An entropy bound for a polygonal well

(a) A particle in the plane has H = −∇² + N² (ħ²/2m = 1), where N = max[|−x − 3y|, |−3y|, |x + y|]. Enclose its lowest energy E₀.
(b) As in (a), with N = max[|3y|, |−4x − y|, |−x − 3y|].
(c) As in (a), with N = max[|3y|, |−6x − y|, |−x − 3y|].

Bounds are rounded outwards (lower ones down, upper ones up). Percentage gaps come from the rounded numbers as printed.

(a) Cut the polygon N ≤ 1 into triangles from the origin, which come in opposite pairs. Half of the polygon's sides are
  −x − 3y = 1 from (−1, 0) to (0, −1/3): area 1/6, |∇N|² = 10
  −3y = 1 from (0, −1/3) to (4/3, −1/3): area 2/9, |∇N|² = 9
  x + y = 1 from (4/3, −1/3) to (1, 0): area 1/6, |∇N|² = 2
So its area is A = 2(1/6 + 2/9 + 1/6) = 10/9, and |∇N|² has the mean μ = 2(5/3 + 2 + 1/3)/(10/9) = 36/5.

The logarithmic Sobolev inequality and Gibbs's principle give βE₀ ≥ 2 + ln(πβ/Z) for every β > 0, where Z = ∫exp(−βN²) = A/β. The best β makes the right side 2. The logarithmic Sobolev bound is E₀ ≥ 2√(π/A) = 2√(9π/10) = 3√10·√π/5 > 3.36.

A maximum exceeds an average, so N² ≥ (1/2)(−x − 3y)² + (1/2)(−3y)² = x²/2 + 3xy + 9y². With that oscillator's matrix M, E₀ ≥ √(tr M + 2√det M) = √(19/2 + 2√(9/4)) = 5√2/2 > 3.53, which is better.

The state exp(−aN²/2) has the energy μa + 1/a. The best width of the trial state gives E₀ ≤ 2√μ = 2√(36/5) = 12√5/5 < 5.37.

So 3.53 ≤ E₀ ≤ 5.37, a gap of 34% of the upper bound. A grid gives about 4.23 (uncertified).

(b) Half of the polygon's sides are
  3y = 1 from (0, 1/3) to (−1/3, 1/3): area 1/18, |∇N|² = 9
  −4x − y = 1 from (−1/3, 1/3) to (−2/11, −3/11): area 5/66, |∇N|² = 17
  −x − 3y = 1 from (−2/11, −3/11) to (0, −1/3): area 1/33, |∇N|² = 10
So its area is A = 2(1/18 + 5/66 + 1/33) = 32/99, and |∇N|² has the mean μ = 2(1/2 + 85/66 + 10/33)/(32/99) = 207/16.

The logarithmic Sobolev bound is E₀ ≥ 2√(π/A) = 2√(99π/32) = 3√22·√π/4 > 6.23.

A maximum exceeds an average, so N² ≥ (1/3)(3y)² + (2/3)(−4x − y)² = 32x²/3 + 16xy/3 + 11y²/3. With that oscillator's matrix M, E₀ ≥ √(tr M + 2√det M) = √(43/3 + 2√32) = √(43/3 + 8√2) > 5.06, which is worse.

The best width of the trial state gives E₀ ≤ 2√μ = 2√(207/16) = 3√23/2 < 7.20.

So 6.23 ≤ E₀ ≤ 7.20, a gap of 13% of the upper bound. A grid gives about 6.46 (uncertified).

(c) Half of the polygon's sides are
  3y = 1 from (0, 1/3) to (−2/9, 1/3): area 1/27, |∇N|² = 9
  −6x − y = 1 from (−2/9, 1/3) to (−2/17, −5/17): area 8/153, |∇N|² = 37
  −x − 3y = 1 from (−2/17, −5/17) to (0, −1/3): area 1/51, |∇N|² = 10
So its area is A = 2(1/27 + 8/153 + 1/51) = 100/459, and |∇N|² has the mean μ = 2(1/3 + 296/153 + 10/51)/(100/459) = 1131/50.

The logarithmic Sobolev bound is E₀ ≥ 2√(π/A) = 2√(459π/100) = 3√51·√π/5 > 7.59.

A maximum exceeds an average, so N² ≥ (1/4)(3y)² + (3/4)(−6x − y)² = 27x² + 9xy + 3y². With that oscillator's matrix M, E₀ ≥ √(tr M + 2√det M) = √(30 + 2√(243/4)) = √(30 + 9√3) > 6.75, which is worse.

The best width of the trial state gives E₀ ≤ 2√μ = 2√(1131/50) = √2262/5 < 9.52.

So 7.59 ≤ E₀ ≤ 9.52, a gap of 20% of the upper bound. A grid gives about 8.29 (uncertified).